The order of the low levels of He₃H⁵⁺ (line, R = 0.8 bohr)

Two electrons move in the continuum around fixed nuclei: He(1), He(2), He(3) and H lie on a line in that order, with spacing R, where R = 0.8. In atomic units Ĥ = h₁ + h₂ + 1/r₁₂, with h = −∇²/2 − 2/r_He(1) − 2/r_He(2) − 2/r_He(3) − 1/r_H. Energies omit the nuclear repulsion, 2/0.8 + 2·4/0.8 + 2/1.6 + 4/1.6 + 2/2.4 ≈ 17.083. The point group is C∞v, of whose rotations about the z axis only multiples of 45° are used to sort the states. Levels are numbered 1¹Σ⁺, 2¹Σ⁺, … in each sector. How much of their order can be proved?

Bounds are rounded outwards (lower ones down, upper ones up). Gaps come from the printed numbers.

The states of h below −1.15 are counted by the eigenvalues above 1 of its Birman–Schwinger kernel. Expanding that in 2024 Sturmians, with a bound on the rest, shows that eigenvalue number 31 is at most 0.981, so there are only 30: 10×σ + 6×π + 3×δ + φ. Gaussian orbitals |i⟩ approximate those, and 5×σ + 3×π + δ more allow for correlation. Bounds on their residuals prove h ≥ Σ eᵢ|i⟩⟨i| − 1.15(1 − P), where P projects on all 43. These are the main ones used below, with their radius about the centre of charge, their mean inverse distance from each kind of centre (which shows where they sit) and their e:

orbital | √⟨r²⟩ | ⟨1/r_He(1)⟩ | ⟨1/r_He(2)⟩ | ⟨1/r_He(3)⟩ | ⟨1/r_H⟩ | e
1σ | 0.722 | 1.20 | 2.15 | 1.58 | 0.75 | −7.648
2σ | 1.04 | 1.48 | 1.22 | 1.61 | 0.94 | −5.881
3σ | 1.36 | 1.25 | 1.27 | 1.00 | 1.04 | −4.061
1π | 1.26 | 0.78 | 1.01 | 0.90 | 0.62 | −3.804
4σ | 1.7 | 0.70 | 0.73 | 0.78 | 0.55 | −2.928
5σ | 2.0 | 0.63 | 0.79 | 0.90 | 0.87 | −2.716

Without repulsion a configuration has its bare energy, the sum of its e. A state with an electron outside P is only known to lie above −7.648 − 1.15 = −8.798, a ceiling on every bound from these orbitals. Bazley's projection restores part of the repulsion: by Cauchy–Schwarz, 1/r₁₂ is at least the operator that is (Q r₁₂ Q)⁻¹ on a set Q of configurations and 0 elsewhere, so that replacement lowers every level. Here Q holds all 1849 products, and the true Ĥ in the same space gives upper bounds (27 s). Each gap is relative to the level's distance below the one-electron ion at −7.646.

level | leading configuration (uncertified) | its bare energy | lower | upper | gap
1¹Σ⁺ | (1σ)² 97% | −7.648 − 7.648 = −15.296 | −14.019 | −13.952 | 1.1%
1³Σ⁺ | 1σ 2σ 99% | −7.648 − 5.881 = −13.529 | −12.728 | −12.715 | 0.26%
2¹Σ⁺ | 1σ 2σ 97% | −7.648 − 5.881 = −13.529 | −12.265 | −12.186 | 1.7%
3¹Σ⁺ | (2σ)² 53% | −5.881 − 5.881 = −11.762 | −10.941 | −10.889 | 1.6%
2³Σ⁺ | 1σ 3σ 98% | −7.648 − 4.061 = −11.709 | −10.940 | −10.924 | 0.49%
1³Π | 1σ 1π 98% | −7.648 − 3.804 = −11.452 | −10.672 | −10.659 | 0.43%
4¹Σ⁺ | 1σ 3σ 51% | −7.648 − 4.061 = −11.709 | −10.550 | −10.477 | 2.6%
1¹Π | 1σ 1π 96% | −7.648 − 3.804 = −11.452 | −10.542 | −10.506 | 1.3%
3³Σ⁺ | 1σ 4σ 97% | −7.648 − 2.928 = −10.576 | −9.949 | −9.935 | 0.61%
5¹Σ⁺ | 1σ 4σ 91% | −7.648 − 2.928 = −10.576 | −9.898 | −9.866 | 1.4%
4³Σ⁺ | 1σ 5σ 96% | −7.648 − 2.716 = −10.364 | −9.784 | −9.767 | 0.80%

The same calculation puts every other level at −9.713 or above, so exactly 5·1 + 1·2 + 4·3 + 1·6 = 25 states lie lower, counting each level's spin and spatial degeneracy. The proved order is 1¹Σ⁺ < 1³Σ⁺ < 2¹Σ⁺ < {3¹Σ⁺, 2³Σ⁺} < 1³Π < {4¹Σ⁺, 1¹Π} < 3³Σ⁺ < 5¹Σ⁺ < 4³Σ⁺, with overlapping enclosures in braces. Repulsion puts 1³Π below 4¹Σ⁺, although 1σ 1π starts 0.257 above 1σ 3σ.

Separate Temple–Lehmann bounds with correlated Gaussians narrow 1¹Σ⁺ to [−13.957510, −13.957396], 1³Σ⁺ to [−12.716394, −12.716267] and 1³Π to [−10.661245, −10.660475].

Where one configuration makes up at least half of both a triplet and a singlet of the same symmetry, the best of these enclosures test Hund's rule. The means are those of the pure configuration in each spin:

configuration | levels | ⟨r₁₂⟩ | ⟨1/r₁₂⟩ | singlet − triplet | lower level
1σ 2σ | 1³Σ⁺, 2¹Σ⁺ | 1.38, 0.919 | 0.833, 1.44 | [0.451267, 0.530394] | triplet
1σ 3σ | 2³Σ⁺, 4¹Σ⁺ | 1.44, 1.35 | 0.813, 1.14 | [0.374, 0.463] | triplet
1σ 1π | 1³Π, 1¹Π | 1.42, 1.25 | 0.822, 1.03 | [0.118475, 0.155245] | triplet
1σ 4σ | 3³Σ⁺, 5¹Σ⁺ | 1.76, 1.74 | 0.661, 0.737 | [0.037, 0.083] | triplet